Contact forces on a line: energy bounds for AABBC with masses 1 : 2 : 2

Particles on a continuous line, at zero total momentum, have H = Σpᵢ²/2mᵢ − Σgᵢⱼ δ(xᵢ − xⱼ), with ħ = 1, masses m_A = 1, m_B = 2 and m_C = 2, and couplings g_AA = 1, g_AB = 2, g_AC = 1, g_BB = 3 and g_BC = 4. Like particles are bosons. Bound the bottom E of the spectrum of AABBC, and test its stability.

Bounds given as decimals are rounded outwards (lower ones down, upper ones up), and decimal values of ε down. Percentages come from the printed numbers.

Pairs. If the kinetic energy is shared out as Σaᵢⱼpᵢⱼ², with pᵢⱼ conjugate to xᵢ − xⱼ, each attractive pair contributes at least −g²/4a. With μ the reduced mass, the naive a = 1/(8μ) drops the pairs' overall motion, and Hall and Post's a = (mᵢ + mⱼ)/(2μΣm) does not. Their optimized version also mixes spectators' momenta into each pᵢⱼ (particles are numbered alphabetically). Percentages are gaps to the best upper bound, relative to its size.
The attractive pairs AA, AB, AC, BB and BC get a = (1/4, 3/16, 3/16, 1/8, 1/8) and E ≥ −1 + 4 × (−16/3) + 2 × (−4/3) − 18 + 2 × (−32) = −107 (143%), or a = (1/4, 9/32, 9/32, 1/4, 1/4) and E ≥ −1 + 4 × (−32/9) + 2 × (−8/9) − 9 + 2 × (−16) = −58 (32%). With p₁₂ = (p₁ − p₂)/2, p₁₃ = (p₁ − p₃)/2 − (39/142)p₂ − (43/142)p₄ − (23/71)p₅, p₁₅ = (p₁ − p₅)/2 − (19/72)p₂ − (5/16)(p₃ + p₄), p₃₄ = (p₃ − p₄)/2 and p₃₅ = (p₃ − p₅)/2 + (1/52)(p₁ + p₂) − (1/26)p₄, the shares can be a = (0.1707, 0.2767, 0.1414, 0.2623, 0.3355), rounded down, and E ≥ −51.88 (18%).

Orderings. Cut space into the orderings of the particles, and split each contact's g into shares y and y′ for the two orderings that meet there. In one ordering, give the particles numbers u that step up by y from left to right. Completing the squares |∂ᵢΨ + 2mᵢuᵢΨ|², with Σmu shifted to 0, absorbs those shares and leaves the energy ε = −2[Σmu² − (Σmu)²/Σm], so E ≥ min ε. One choice is y = g/2. Another is Barta's, 2mᵢuᵢ = −∂ᵢ ln ψ for ψ = exp(−Σκᵢⱼ|xᵢ − xⱼ|) with κ = μg, and then ε is ψ's local energy. Mirror images are counted together.
Here κ = 1/2 (AA), 4/3 (AB), 2/3 (AC), 3 (BB) and 4 (BC).
ordering | ε for y = g/2 | 2mu from ψ | its ε
AABBC | −807/16 | −23/6, −17/6, −13/3, 5/3, 28/3 | −1387/36
AABCB | −1023/16 | −23/6, −17/6, −13/3, 4/3, 29/3 | −1435/36
AACBB | −719/16 | −23/6, −17/6, −20/3, 11/3, 29/3 | −1771/36
ABABC | −48 | −23/6, −7, −1/6, 5/3, 28/3 | −505/12
ABACB | −37 | −23/6, −7, −1/6, 4/3, 29/3 | −521/12
ABBAC | −511/16 | −23/6, −7, −1, 5/2, 28/3 | −179/4
ABBCA | −199/4 | −23/6, −7, −1, 8, 23/6 | −1555/36
ABCAB | −647/16 | −23/6, −7, 0, 7/6, 29/3 | −1571/36
ABCBA | −68 | −23/6, −7, 0, 7, 23/6 | −1411/36
ACABB | −103/4 | −23/6, −8, −3/2, 11/3, 29/3 | −1843/36
ACBAB | −735/16 | −23/6, −8, 1, 7/6, 29/3 | −1715/36
BAABC | −711/16 | −29/3, −7/6, −1/6, 5/3, 28/3 | −1675/36
BAACB | −543/16 | −29/3, −7/6, −1/6, 4/3, 29/3 | −1723/36
BABAC | −115/4 | −29/3, −7/6, −1, 5/2, 28/3 | −1771/36
BACAB | −19 | −29/3, −7/6, 0, 7/6, 29/3 | −577/12
BBAAC | −455/16 | −29/3, −11/3, 3/2, 5/2, 28/3 | −211/4
Halving is limited by ABCBA, where u = (0, 1, 3, 5, 6) and E ≥ −2[106 − 24²/8] = −68 (55%). Barta's choice is limited by BBAAC, and gives E ≥ −211/4 (20%).

Best shares. Maximizing min ε, with y + y′ ≥ g at each contact, is a convex problem, whose solution is rounded here. The last column compares its multipliers with the orderings' probabilities in the best one-term trial state, each rounded so that they add up to 1.
ordering | y | ε | probability
AABBC | 0.5, 0.494, 1.5, 2.085 | −44.03 | 0.094 / 0.104
AABCB | 0.5, 0.379, 1.713, 1.915 | −44.02 | 0.096 / 0.103
AACBB | 0.5, −0.062, 2.287, 1.5 | −44.04 | 0.092 / 0.087
ABABC | 0.436, 1.506, 0.583, 1.993 | −44.06 | 0.063 / 0.066
ABACB | 0.362, 1.621, 0.486, 2.007 | −44.05 | 0.063 / 0.065
ABBAC | 0.45, 1.5, 1.417, 1.025 | −44.02 | 0.061 / 0.061
ABBCA | 0.395, 1.5, 2.189, −0.025 | −44.04 | 0.143 / 0.143
ABCAB | 0.276, 1.909, 0.514, 1.702 | −44.02 | 0.066 / 0.065
ABCBA | 0.298, 1.811, 1.811, 0.298 | −44.03 | 0.074 / 0.078
ACABB | 0.082, 1.062, 1.505, 1.5 | −44.04 | 0.056 / 0.051
ACBAB | 0.036, 2.091, 0.495, 1.605 | −44.02 | 0.065 / 0.060
BAABC | 1.564, 0.5, 0.611, 1.924 | −44.05 | 0.029 / 0.028
BAACB | 1.638, 0.5, 0.414, 2.076 | −44.01 | 0.029 / 0.028
BABAC | 1.55, 0.561, 1.389, 0.964 | −44.03 | 0.029 / 0.025
BACAB | 1.724, 0.586, 0.586, 1.724 | −44.07 | 0.015 / 0.014
BBAAC | 1.5, 1.439, 0.5, 0.918 | −44.04 | 0.025 / 0.022
So E ≥ −44.07, and with six decimals in y, E ≥ −44.031 (0.15%, 0.1 s).

Upper bounds. The state exp(−Σ c × gap between neighbours) is continuous if each rate c depends only on the two groups that the gap separates, and an ordering then has weight Π1/c, as does its mirror image.
Barta's ψ has c = 23/6 (A|ABBC), 29/3 (B|AABC), 28/3 (C|AABB), 20/3 (AA|BBC), 65/6 (AB|ABC), 71/6 (AC|ABB), 40/3 (BB|AAC) and 11 (BC|AAB), and the weighted mean of its ε gives E ≤ −43.85. Rates (4, 9.5, 9.4, 7, 11, 12, 13, 11) give −43.897, and a sum of six such terms gives −43.963 (12 s).

Result. The same method bounds the fragments, whose energies are the break-up thresholds. For the whole cluster, −44.031 ≤ E ≤ −43.963. The thresholds obey E(ABBC) ≥ −34.559, E(BBC) + E(AA) ≥ −27.333, E(AABB) ≥ −15.260 and E(AABC) ≥ −15.116, and the rest are no lower than the last, so AABBC is stable by at least 9.4.